Weighted clusters for the spin-1/2 Heisenberg model in a field on the stacked dice lattice, J = (1, 1, 1), h = 1.2

Spins 1/2 sit on the infinite stacked dice lattice (identical layers directly above each other). Its 3D cell has three sites (A, B1, B2), and B1(1,0,0) is B1 shifted by (1,0,0) cells. Each cell's nine bonds form three symmetry classes:
class 1, J₁ = 1: A–B1, A–B1(1,0,0), A–B1(0,1,0), A–B2, A–B2(−1,0,0), A–B2(0,−1,0) (in a layer, making sheets)
class 2, J₂ = 1: B1–B1(0,0,1), B2–B2(0,0,1) (between layers, making chains)
class 3, J₃ = 1: A–A(0,0,1) (between layers, making chains)
H = Σ J Sᵢ·Sⱼ − h Σ Sᶻᵢ counts each bond once, with h = 1.2 and ħ = 1. Bound the ground-state energy per site, e.

Bounds are rounded outwards (lower ones down, upper ones up), and the levels in the term-by-term sum down. Unless stated otherwise, gaps and percentages come from the printed numbers.

Let c₁, c₂, c₃ be the means of ⟨S·S⟩ over each class and m(A), m(B) those of ⟨Sᶻ⟩ over each letter's sites. Then e = 2c₁ + (2/3)c₂ + (1/3)c₃ − 0.4 m(A) − 0.8 m(B). Let each bond take the field 0.15 |J| from an A site and 0.24 |J| from a B site. One bond splits by its total Sᶻ, with levels −0.25 ± √0.252025, 0.055, 0.445 in class 1; −0.75, 0.25, 0.01, 0.49 in class 2; −0.75, 0.25, 0.1, 0.4 in class 3. Term by term, e ≥ −2 × 0.7521 − 0.75 = −2.2542.

Any state bounds e from above. These repeat a unit along the given cell vectors, perhaps with commuting or disjoint gates on top, so that interval arithmetic can evaluate them on the infinite lattice.
optimized unit | repeated by | e ≤
six unentangled spins | (1,0,0) (0,1,0) (0,0,2) | −0.8185
six spins with 18 commuting gates exp(−iθSᶻSᶻ), one a bond, in local axes | (1,0,0) (0,1,0) (0,0,2) | −0.9365
one 16-site and one 8-site cluster | (2,−2,0) (1,1,0) (0,0,2) | −0.8850
one 16-site and one 8-site cluster joined by five 4-site and two 2-site gates | (2,−2,0) (1,1,0) (0,0,2) | −0.9196

For Anderson's cluster bound, spread one cell's total couplings, 6 for c₁, 2 for c₂, 1 for c₃, −1.2 for m(A) and −2.4 for m(B), over the matching terms in a cluster, to make an operator W. Averaged over its symmetry copies, ⟨W⟩ = 3e in the ground state, so e ≥ λ/3 for its lowest eigenvalue λ. The weights can be tuned, and other terms added with weights that cancel over equivalent places, since neither changes that average. These are six of 49 clusters tried with tuned weights, each the best trade-off of bound and simplicity in its size range, except V, picked as a weaker contrast:
I, a class-2 bond with four of its eight neighbours: B1, B1(0,0,1), A, A(0,0,1), A(−1,0,0), A(0,−1,0)
II, B1 with its five neighbours and two further sites: B1, A, A(−1,0,0), A(0,−1,0), B1(0,0,1), B1(0,0,−1), A(0,0,1), A(0,0,−1)
III, B1 with its five neighbours and four further sites: B1, A, A(−1,0,0), A(0,−1,0), B1(0,0,1), B1(0,0,−1), B2(−1,0,0), B2(0,−1,0), A(0,0,1), A(0,0,−1)
IV, a class-1 bond with ten of its eleven neighbours: A, B1, A(0,0,1), A(0,0,−1), B1(0,0,1), B1(0,0,−1), B2(−1,0,0), B2(0,−1,0), A(−1,0,0), A(0,−1,0), B1(1,0,0), B1(0,1,0)
V, a class-2 bond with its eight neighbours and two further sites: B1, B1(0,0,1), B1(0,0,−1), B1(0,0,2), B1(0,0,−2), B1(0,0,3), A, A(−1,0,0), A(0,−1,0), A(0,0,1), A(−1,0,1), A(0,−1,1)
VI, a class-1 bond with its eleven neighbours and one further site: A, B1, B2, B2(−1,0,0), B2(0,−1,0), A(−1,0,0), A(0,−1,0), B2(−1,−1,0), A(0,0,1), A(0,0,−1), B1(0,0,1), B1(0,0,−1), B1(1,0,0), B1(0,1,0)

The table has certified lower bounds on e, with the number of free weights in brackets. The gap is from a row's best bound to the best trial state's energy, relative to that energy's magnitude, 0.9365.
cluster | sites | bonds by class | equal weights | tuned weights | added pair terms | added three-site terms | gap | seconds
I | 6 | 4+1+1 | −1.3169 | −1.2052 (5) | −1.1877 (15) | −1.1783 (40) | 26% | 0.6
II | 8 | 5+2+2 | −1.3441 | −1.1321 (5) | −1.1236 (15) | −1.1177 (43) | 19% | 3
III | 10 | 9+2+2 | −1.2244 | −1.0926 (8) | −1.0834 (24) | −1.0700 (85) | 14% | 7
IV | 12 | 11+2+2 | −1.2434 | −1.0522 (10) | −1.0366 (38) | −1.0251 (164) | 9.5% | 47
V | 12 | 6+5+3 | −1.2229 | −1.1272 (4) | −1.1115 (16) | −1.1083 (58) | 18% | 7
VI | 14 | 14+2+2 | −1.2611 | −1.0343 (14) | −1.0079 (64) | not run | 7.6% | 22
On VI, tuned weights close 70% of the gap from −1.2611 and added pair terms 8.1%. The 10 sites of III beat the 12 of V by 0.0383.

Number the sites of IV from 1 to 12. Each row's terms share its weight evenly.
for | terms | equal weight | mean in a ground state of that W | tuned weight
c₁ | 1–2 | 6/11 | −0.254 | 1.566
c₁ | 1–7, 1–8 | 12/11 | −0.262 | 1.371
c₁ | 1–11, 1–12 | 12/11 | −0.327 | 1.367
c₁ | 2–9, 2–10 | 12/11 | −0.247 | 1.542
c₁ | 3–5, 4–6 | 12/11 | −0.533 | 0.091
c₁ | 7–9, 8–10 | 12/11 | −0.598 | 0.063
c₂ | 2–5, 2–6 | 2 | −0.391 | 2
c₃ | 1–3, 1–4 | 1 | −0.293 | 1
m(A) | 1 | −0.24 | −0.269 | −0.891
m(A) | 3, 4 | −0.48 | 0.230 | −0.052
m(A) | 9, 10 | −0.48 | −0.228 | −0.257
m(B) | 2 | −12/35 | 0.198 | −1.447
m(B) | 5, 6 | −24/35 | −0.162 | −0.585
m(B) | 7, 8 | −24/35 | 0.251 | −0.193
m(B) | 11, 12 | −24/35 | 0.445 | −0.175
Equal weights let c₁ be −0.598 on 7–9 but −0.247 on the equivalent 2–9. Tuning gives these two terms the weights 0.032 and 0.77, and both means become −0.316 in a mixture of the tuned W's lowest states. For total Sᶻ = −1, 0, 1, 2, 3, W's lowest levels are −3.1335, −3.1564, −3.1565, −3.1214, −3.0267, and no other sector goes below the least of them. With these rounded weights, interval Cholesky factorization proves W ≥ −3.1566, so e ≥ −1.0522.

That optimum still tells apart operators that the lattice makes equivalent. Added terms equalize the sets (a), (b) and (c) in turn, each the best of up to four tried, using ten of the 28 further free weights.
set | added terms | mean just before its turn | weight
(a) | SˣSˣ + SʸSʸ on 1–5, 1–6 | 0.200 | −0.44
(a) | SˣSˣ + SʸSʸ on 2–3, 2–4 | 0.192 | −1.19
(a) | SˣSˣ + SʸSʸ on 3–7, 3–8, 4–7, 4–8 | 0.247 | 0.28
(a) | SˣSˣ + SʸSʸ on 3–11, 3–12, 4–11, 4–12 | 0.249 | 0.52
(a) | SˣSˣ + SʸSʸ on 5–9, 5–10, 6–9, 6–10 | 0.223 | 0.83
(b) | Sᶻ₁Sᶻ₅, Sᶻ₁Sᶻ₆ | 0.052 | −0.17
(b) | Sᶻ₂Sᶻ₃, Sᶻ₂Sᶻ₄ | 0.043 | −0.98
(b) | Sᶻ₃Sᶻ₇, Sᶻ₃Sᶻ₈, Sᶻ₄Sᶻ₇, Sᶻ₄Sᶻ₈ | 0.053 | 0.17
(b) | Sᶻ₃Sᶻ₁₁, Sᶻ₃Sᶻ₁₂, Sᶻ₄Sᶻ₁₁, Sᶻ₄Sᶻ₁₂ | 0.052 | 0.27
(b) | Sᶻ₅Sᶻ₉, Sᶻ₆Sᶻ₉, Sᶻ₅Sᶻ₁₀, Sᶻ₆Sᶻ₁₀ | 0.056 | 0.71
(c) | SˣSˣ + SʸSʸ on 2–11, 2–12 | 0.172 | −0.3
(c) | SˣSˣ + SʸSʸ on 7–8 | 0.208 | 0.13
(c) | SˣSˣ + SʸSʸ on 11–12 | 0.210 | 0.17
The 15 earlier weights are now 1.53, 1.44, 1.41, 1.57, −0.02, 0.07, 2, 1, −0.77, −0.03, −0.4, −1.46, −0.59, −0.19, −0.16. With this rounding, W ≥ −3.1241, so e ≥ −1.0414, a gain of 0.0108. With unrounded weights, the three steps bring 66.7%, 17.6% and 15.7% of the gain. The table's −1.0366 comes from a separate certificate, with all 38 free weights tuned to seven decimals.

The best lower bound is the table's entry for VI with added pair terms, whose certificate isn't printed. So −1.0079 ≤ e ≤ −0.9365, which is 0.1180 to 0.1894 below the unentangled state's −0.8185. Diagonalizing 15 sites with periods (1,0,1) (1,−1,−2) (0,1,−2) gives an uncertified −0.7355, which the upper bound rules out for the infinite lattice.
uncertified mean | optimum of cluster VI | best trial state | difference × coefficient in e
c₁ | −0.2981 | −0.2763 | 0.0436
c₂ | −0.3283 | −0.2718 | 0.0377
c₃ | −0.2827 | −0.2707 | 0.0040
m(A) | 0.0228 | 0.0233 | −0.0002
m(B) | 0.1118 | 0.1290 | −0.0138
The last column adds up to 0.0713, which differs from cluster VI's gap of 0.0714 owing to rounding.

Retuning cluster IV, without added terms, at other values of h gives these bounds, beside some of its uncertified means:
h | e ≥ | m(A) | m(B)
0.45 | −1.0112 | 0.01 | 0.04
0.7 | −1.0202 | 0.02 | 0.06
0.95 | −1.0337 | 0.02 | 0.08
1.45 | −1.0749 | 0.03 | 0.13
1.7 | −1.1015 | 0.04 | 0.16
2.2 | −1.1716 | 0.05 | 0.22
Used as a trial state at another h, the original ground state has energy e + (−(1/3)m(A) − (2/3)m(B))(h − 1.2), which can't be below that row's bound. Since e ≤ −0.9365, h = 2.2 gives (1/3)m(A) + (2/3)m(B) ≤ (−1.1716 + 0.9365)/(−1) ≤ 0.236 and h = 0.45 gives (1/3)m(A) + (2/3)m(B) ≥ (−1.0112 + 0.9365)/0.75 ≥ −0.100.